At which order in the interaction does each density-matrix bound fail? Nitroacetylene (C₂HNO₂) with C1–H at 1.3 Å, (8e, 8o)

The model geometry is planar C2v, with these bond lengths in Å: C1–C2 1.20; C2–N 1.39; each N–O 1.21; C1–H 1.05. Angles: C2–C1–H 180°, C1–C2–N 180°, O1–N–C2 117°. From there C1–H is set to 1.3 Å, the pieces moving rigidly. H is the Coulomb Hamiltonian of 8 electrons in the 8 active orbitals of a ¹A₁ CASSCF/6-31G solution, with 14 inner orbitals (9 a₁, 1 b₁, 4 b₂) kept full. The orbitals listed are the canonical Hartree–Fock orbitals of this H. This finite model is defined by its integrals in double precision, and its lower bounds say nothing about the continuum.

Orbitals (C2v labels; main atomic weights):
1 (a₁): σ(C1–H); H 1s 40%, C1 2p 31%
2 (b₂): in-plane π(C1–C2); C2 2p 50%, C1 2p 49%
3 (b₁): π(C1–C2); C2 2p 51%, C1 2p 46%
4 (a₂): nonbonding π; O 2p 100%
5 (b₁): π*(N–O); O 2p 54%, N 2p 25%
6 (b₂): in-plane π*(C1–C2); C1 2p 51%, C2 2p 48%
7 (b₁): π*(C1–C2, C2–N); C2 2p 43%, C1 2p 38%
8 (a₁): σ*(C1–H); H 1s 59%, C1 2s 23%

The determinant Φ with occupations |22220000⟩ lies at −280.0644 hartree. E is H's lowest singlet eigenvalue, in millihartree (mEh) from there, and −E will be called the correlation energy. Now let F be Φ's Fock operator and H(λ) = F + λ(H − F), with integrals again in double precision. E(λ) is its lowest singlet eigenvalue minus ⟨Φ|H(λ)|Φ⟩. How do the lower bounds on E(λ)/λ² depend on λ?

Energy bounds are rounded outwards (lower ones down, upper ones up). The gaps and percentages that follow come from the printed numbers.

⟨H⟩ is linear in the one- and two-electron density matrices (the moments), so its minimum under conditions that every state obeys is a lower bound, here certified in interval arithmetic. The minimizing moments are called the optimum. With annihilators a, occupations n = a†a and their total N, ⟨B†B⟩ ≥ 0 for any linear combination B of monomials aa (D), a†a† (Q) or a†a (G). For aaa (T1) or a†aa (T2), the three-electron terms cancel in ⟨B†B + BB†⟩ ≥ 0. The moments are spin-invariant, and obey the sum rules ⟨X(N − 8)⟩ = ⟨XS_z⟩ = 0 for X = 1 or a†a.

The orbital energies are −713, −466, −465, −447, 73, 275, 335, 356 mEh. As λ → 0, E/λ² tends to the MP2 energy. In it, moving electrons i,j → a,b gives −c(x² + y² − xy)/Δ, with the repulsion integrals x = (i,a|j,b) and y = (i,b|j,a), the rise Δ in orbital energies, and c = 1, 2 or 4 orderings of the indices. The largest terms are:
4,4 → 5,5: (4,5|4,5) = 179, so −179²/1040 = −30.8
2,3 → 6,7: (2,6|3,7) = 105 and (2,7|3,6) = 14, so −4×(105² + 14² − 105×14)/1541 = −25.3
2,2 → 6,6: (2,6|2,6) = 150, so −150²/1482 = −15.2
1,1 → 8,8: (1,8|1,8) = 166, so −166²/2138 = −12.9
3,3 → 7,7: (3,7|3,7) = 120, so −120²/1600 = −9.0
2,3 → 5,6: (2,5|3,6) = 6 and (2,6|3,5) = 52, so −4×(6² + 52² − 6×52)/1279 = −7.6
4,4 → 5,7: (4,5|4,7) = −65, so −2×65²/1302 = −6.5
From unrounded integrals, all terms add up to −122.15 (uncertified).

Bounds on E/λ², from above by the numerically exact full-CI state Ψ, with each gap as a share of that correlation energy. Pauli caps each spin orbital at one electron, and – was not solved. At λ = 2, the lowest state is no longer one that resembles Φ.
λ | weight of Φ | upper | D+Pauli | DQ | DG | DQG | DQG+T1 | DQG+T1+T2
1/32 | 0.99991 | −123.146 | −39036 (31599%) | −502 (308%) | −132.07 (7.2%) | −126.90 (3.0%) | −123.742 (0.48%) | –
1/16 | 0.99964 | −124.170 | −20503 (16412%) | −500 (303%) | −133.22 (7.3%) | −128.01 (3.1%) | −124.769 (0.48%) | –
1/8 | 0.9985 | −126.2919 | −11238 (8798%) | −496 (293%) | −135.61 (7.4%) | −130.32 (3.2%) | −126.912 (0.49%) | −126.2943 (0.0019%)
1/4 | 0.9936 | −130.8544 | −6590 (4936%) | −491 (275%) | −140.82 (7.6%) | −135.37 (3.5%) | −131.594 (0.57%) | −130.8712 (0.013%)
1/2 | 0.9696 | −141.5224 | −4199 (2867%) | −492 (248%) | −153.21 (8.3%) | −147.40 (4.2%) | −142.822 (0.92%) | −141.6471 (0.088%)
1 | 0.824 | −171.860 | −2886 (1579%) | −1546 (800%) | −189.05 (10%) | −182.24 (6.0%) | −175.53 (2.1%) | −172.767 (0.53%)
2 | 0.000 | −326.035 | −1953 (499%) | −1531 (370%) | −335.31 (2.8%) | −331.78 (1.8%) | −327.458 (0.44%) | −326.701 (0.20%)
−1/2 | 0.9828 | −108.6561 | −6328 (5724%) | −806 (642%) | −116.84 (7.5%) | −112.70 (3.7%) | −109.970 (1.2%) | −108.6955 (0.036%)
−1 | 0.945 | −98.450 | −4307 (4275%) | −2549 (2489%) | −108.62 (10%) | −105.05 (6.7%) | −101.73 (3.3%) | −98.780 (0.34%)
seconds at λ = 1 | – | – | 0.1 | 0.1 | 0.2 | 0.3 | 0.5 | 3.2

If a gap in E goes as λᵖ, then doubling λ multiplies the gap in E/λ² by 2ᵖ⁻².
conditions | λ | p
D+Pauli | 1/32 to 1/16 | 2 + log₂(20378.83/38912.854) = 1.1
DQ | 1/32 to 1/16 | 2 + log₂(375.83/378.854) = 2.0
DG | 1/32 to 1/16 | 2 + log₂(9.05/8.924) = 2.0
DQG | 1/32 to 1/16 | 2 + log₂(3.84/3.754) = 2.0
DQG+T1 | 1/32 to 1/16 | 2 + log₂(0.599/0.596) = 2.0
DQG+T1+T2 | 1/8 to 1/4 | 2 + log₂(0.0168/0.0024) = 4.8
To judge by these couplings: D+Pauli fails already at first order; DQ, DG, DQG and DQG+T1 get the second-order (MP2) term wrong; DQG+T1+T2 has an error that falls much faster than λ².

An eigenvalue is the least value of a condition's mean square over B with coefficients of norm 1. These are uncertified, like the moments below (– if above −10⁻⁵).
λ | 1/8 | 1/4 | 1/2 | 1 | 2 | −1/2 | −1
G at the DQ optimum | −0.029 | −0.10 | −0.34 | −2.9 | −3.0 | −0.70 | −3.0
T1 at the DQG optimum | −0.00009 | −0.00036 | −0.0014 | −0.0071 | −0.22 | −0.0011 | −0.0049
T2 at the DQG optimum | −0.00014 | −0.00051 | −0.0019 | −0.011 | −0.28 | −0.0025 | −0.012

At λ = 1/4, the DQ optimum violates G, for example on orbitals 2 [in-plane π(C1–C2)] and 3 [π(C1–C2)]. For B = a†₂↑a₃↑, B†B = (1−n₂↑)n₃↑ = n₃↑ − n₂↑n₃↑ has the mean 0.001 in Ψ, but −0.008 in that optimum.

At λ = 1/4, the DQG optimum violates T1, for example on orbitals 1 [σ(C1–H)], 2 [in-plane π(C1–C2)], 6 [in-plane π*(C1–C2)] and 8 [σ*(C1–H)]. Take B₁ = a₆↓a₆↑a₂↑ and B₂ = a₈↓a₆↑a₁↑ (braces are anticommutators).
rounded mean of | Ψ | DQG
{B₁†, B₁} = n₂↑n₆↑n₆↓ + (1−n₂↑)(1−n₆↑)(1−n₆↓) = 1 − n₂↑ − n₆↑ − n₆↓ + n₂↑n₆↑ + n₂↑n₆↓ + n₆↑n₆↓ | 0.00004 | 0.00002
{B₂†, B₂} = n₁↑n₆↑n₈↓ + (1−n₁↑)(1−n₆↑)(1−n₈↓) | 0.00015 | 0.00002
{B₁†, B₂} = [n₆↑ + (1−n₆↑)]a†₂↑a†₆↓a₈↓a₁↑ = a†₂↑a†₆↓a₈↓a₁↑ | −0.00004 | −0.00013
In the last column the cross term's size exceeds the Cauchy–Schwarz limit √(0.00002×0.00002) = 0.00002. For B = B₁ + B₂, ⟨B†B + BB†⟩ = 0.00002 + 0.00002 − 2×0.00013 = −0.00022, against 0.00011 in Ψ.

At λ = 1/4, the DQG optimum violates T2, for example on orbitals 1 [σ(C1–H)], 2 [in-plane π(C1–C2)], 6 [in-plane π*(C1–C2)] and 8 [σ*(C1–H)]. Take B₁ = a†₁↓a₆↑a₁↑ and B₂ = a†₂↓a₈↑a₁↑.
rounded mean of | Ψ | DQG
{B₁†, B₁} = n₁↑(1−n₁↓)n₆↑ + (1−n₁↑)n₁↓(1−n₆↑) = n₁↓ − n₁↑n₁↓ + n₁↑n₆↑ − n₁↓n₆↑ | 0.00014 | 0.00002
{B₂†, B₂} = n₁↑(1−n₂↓)n₈↑ + (1−n₁↑)n₂↓(1−n₈↑) | 0.00006 | −0.00003
{B₁†, B₂} = −[n₁↑ + (1−n₁↑)]a†₂↓a†₆↑a₈↑a₁↓ = −a†₂↓a†₆↑a₈↑a₁↓ | 0.00004 | 0.00013
The last column's −0.00003 for B₂ is already impossible, and the cross term makes it worse. For B = B₁ − B₂, ⟨B†B + BB†⟩ = 0.00002 − 0.00003 − 2×0.00013 = −0.00027, against 0.00012 in Ψ.

At λ = 2, the DQ optimum violates G, for example on orbitals 3 [π(C1–C2)], 4 [nonbonding π] and 7 [π*(C1–C2, C2–N)]. Take B₁ = a†₇↑a₄↓ and B₂ = a†₃↑a₄↓.
rounded mean of | Ψ | DQ
B₁†B₁ = n₄↓(1−n₇↑) = n₄↓ − n₄↓n₇↑ | 0.248 | −0.305
B₂†B₂ = (1−n₃↑)n₄↓ = n₄↓ − n₃↑n₄↓ | 0.149 | −0.327
B₁†B₂ = −n₄↓a†₃↑a₇↑ | 0.018 | 0.816
The last column's −0.327 for B₂ is already impossible, and the cross term makes it worse. For B = B₁ − B₂, ⟨B†B⟩ = −0.305 − 0.327 − 2×0.816 = −2.264, against 0.361 in Ψ.

At λ = −1, the DG optimum violates Q, for example on orbitals 2 [in-plane π(C1–C2)] and 6 [in-plane π*(C1–C2)]. Take B₁ = a†₆↑a†₆↓ and B₂ = a†₂↑a†₂↓.
rounded mean of | Ψ | DG
B₁†B₁ = (1−n₆↑)(1−n₆↓) = 1 − n₆↑ − n₆↓ + n₆↑n₆↓ | 0.9722 | 0.9685
B₂†B₂ = (1−n₂↑)(1−n₂↓) = 1 − n₂↑ − n₂↓ + n₂↑n₂↓ | 0.0071 | 0.0061
B₁†B₂ = a₆↓a₆↑a†₂↑a†₂↓ = a†₂↑a†₂↓a₆↓a₆↑ | 0.0818 | 0.0892
In the last column the cross term's size exceeds the Cauchy–Schwarz limit √(0.9685×0.0061) = 0.0769. For B = B₁ − 9B₂, ⟨B†B⟩ = 0.9685 + 81×0.0061 − 18×0.0892 = −0.1430, against 0.0749 in Ψ.

The DQ gap is 80 times the DG gap with repulsion (λ = 1), and 241 times it with attraction (λ = −1).